Borromean windows of AABC and its parts, in Yukawa wells

Particles move in the three-dimensional continuum at zero total momentum, with H = Σkᵢpᵢ² + gΣxᵢⱼ v(rᵢⱼ), p = −i∇ and v(r) = −exp(−r)/r. Here k = ħ²/2m is 1/4 for A, 1 for B and 1/3 for C, and x is 0 for AA, 1 for AB, 0.47 for AC and 0 for BC. Like particles are bosons. For AAB, AAC, ABC and AABC, numbered as written, bound the critical g above which H has negative spectrum. Which can be bound while none of their parts is?

Bounds are rounded outwards (lower ones down, upper ones up), which can only narrow a proved window. The table's ratios come from the printed bounds, and are also rounded outwards.

Counting nodes at zero energy shows that p² + gv first binds at g₀ ∈ [1.6798, 1.6799]. So a pair binds at g₀(kᵢ + kⱼ)/x, which is in [2.099, 2.100] for AB and [2.084, 2.085] for AC.
If the kinetic energy T is at least Σaᵢⱼpᵢⱼ², with each pᵢⱼ conjugate to rᵢⱼ, then H ≥ 0 for g ≤ g₀ min(a/x). The naive shares (kᵢ + kⱼ)/(number of bodies − 1) drop each pair's overall motion, and Hall and Post's (kᵢ + kⱼ)(mᵢ + mⱼ)/Σm do not. Better still, take a simplex with squared edges Dᵢⱼ, put (Dⱼₗ − Dᵢₗ)/2Dᵢⱼ of each spectator's pₗ into pᵢⱼ, match T whenever pᵢ = −pⱼ and the rest vanish, and tune D until a is nearly proportional to x. Shares and their equations are exact rationals, used unrounded, and decimals of a/x are rounded down. In the other direction, a trial state has negative energy above g = ⟨T⟩/⟨−Σxv⟩.

AAB. For AB, the naive a/x = 5/8 gives 1.049, and Hall and Post's 25/36 gives 1.166. Edges D₁₂ = 300 and D₁₃ = 301 give p₁₂ = (p₁ − p₂)/2 and p₁₃ = (p₁ − p₃)/2 + (1/602)p₂. Matching needs
a₁₂ + 0.4967 a₁₃ ≈ 0.5
(1/4) a₁₂ + 1.2517 a₁₃ ≈ 1.25
so T ≈ 0.004415 p₁₂² + 0.9978 (p₁₃² + p₂₃²). Now a/x ≥ 0.9977, and nothing binds up to 1.675. A Gaussian with ⟨r²⟩ ≈ (4.05, 4.05) has ⟨T⟩ ≤ 1.112 and ⟨Σxv⟩ ≤ −0.4102, so its energy is negative from g = 2.711.

AAC. For AC, the naive a/x = 0.6205 gives 1.042, and Hall and Post's 0.7898 gives 1.326. Edges D₁₂ = 37 and D₁₃ = 27 give p₁₂ = (p₁ − p₂)/2 and p₁₃ = (p₁ − p₃)/2 − (5/27)p₂. Matching needs
a₁₂ + 0.9390 a₁₃ ≈ 0.5
(1/4) a₁₂ + 1.0991 a₁₃ ≈ 0.5833
so T ≈ 0.002116 p₁₂² + 0.5303 (p₁₃² + p₂₃²). Now a/x ≥ 1.128, and nothing binds up to 1.894. A Gaussian with ⟨r²⟩ ≈ (5.55, 4.05) has ⟨T⟩ ≤ 0.5904 and ⟨Σxv⟩ ≤ −0.1927, so its energy is negative from g = 3.064.

ABC. For AB and AC, the naive a/x = (5/8, 0.6205) gives 1.042, and Hall and Post's (25/32, 1.085) gives 1.312. Edges D₁₂ = 42, D₁₃ = 17 and D₂₃ = 51 give p₁₂ = (p₁ − p₂)/2 + (17/42)p₃, p₁₃ = (p₁ − p₃)/2 + (9/34)p₂ and p₂₃ = (p₂ − p₃)/2 − (25/102)p₁. Matching needs
a₁₂ + 0.0554 a₁₃ + 0.5552 a₂₃ ≈ 1.25
0.0091 a₁₂ + a₁₃ + 0.0650 a₂₃ ≈ 0.5833
0.8186 a₁₂ + 0.5848 a₁₃ + a₂₃ ≈ 1.333
so T ≈ 1.217 p₁₂² + 0.5721 p₁₃² + 0.002669 p₂₃². Now a/x ≥ (1.216, 1.217), and nothing binds up to 2.042. A Gaussian with ⟨r²⟩ ≈ (4.34, 3.58, 6.79) has ⟨T⟩ ≤ 0.9946 and ⟨Σxv⟩ ≤ −0.3001, so its energy is negative from g = 3.315.

AABC. For AB and AC, the naive a/x = (5/12, 0.4137) gives 0.694, and Hall and Post's (25/48, 0.7239) gives 0.874. Edges D₁₂ = 59, D₁₃ = 74, D₁₄ = 57 and D₃₄ = 93 give p₁₂ = (p₁ − p₂)/2, p₁₃ = (p₁ − p₃)/2 + (15/148)p₂ + (9/37)p₄, p₁₄ = (p₁ − p₄)/2 − (1/57)p₂ + (1/6)p₃ and p₃₄ = (p₃ − p₄)/2 − (17/186)(p₁ + p₂). Matching needs
a₁₂ + 0.3178 a₁₃ + 0.5357 a₁₄ ≈ 0.5
(1/4) a₁₂ + 1.3616 a₁₃ + 0.1450 a₁₄ + 0.3498 a₃₄ ≈ 1.25
(1/4) a₁₂ + 0.0861 a₁₃ + 1.2328 a₁₄ + 0.1670 a₃₄ ≈ 0.5833
1.1048 a₁₃ + (8/9) a₁₄ + a₃₄ ≈ 1.333
so T ≈ 0.002144 p₁₂² + 0.8730 (p₁₃² + p₂₃²) + 0.4114 (p₁₄² + p₂₄²) + 0.003151 p₃₄². Now a/x ≥ (0.8729, 0.8752), and nothing binds up to 1.466. A Gaussian with ⟨r²⟩ ≈ (3.57, 4.35, 3.56, 5.62) has ⟨T⟩ ≤ 1.426 and ⟨Σxv⟩ ≤ −0.6000, so its energy is negative from g = 2.377.

Sums of correlated Gaussians (their number and time in brackets) give upper bounds. A cluster also has negative spectrum once any part of it does, which gives the better upper bound 2.085 for ABC (from AC). The last column is the critical g relative to the g at which one of the cluster's pairs first binds, so it is at most 1.
cluster | critical g ≥ | ≤, small basis | ≤, large basis | ratio
AAB | 1.675 | 1.966 (8, 0.08 s) | 1.949 (32, 1 s) | [0.797, 0.929]
AAC | 1.894 | 2.092 (8, 0.1 s) | 2.059 (32, 0.8 s) | [0.908, 0.989]
ABC | 2.042 | 2.140 (8, 0.1 s) | 2.094 (32, 0.4 s) | [0.979, 1.000]
AABC | 1.466 | 1.838 (10, 0.2 s) | 1.808 (48, 3.6 s) | [0.703, 0.868]
AAB is bound with no bound part for 1.949 < g ≤ 2.099. AAC is bound with no bound part for 2.059 < g ≤ 2.084. For ABC no window below the pair's 2.084 is proved. AABC has negative spectrum before any pair does, but AAB is only excluded up to 1.675, so which of them binds first is undecided.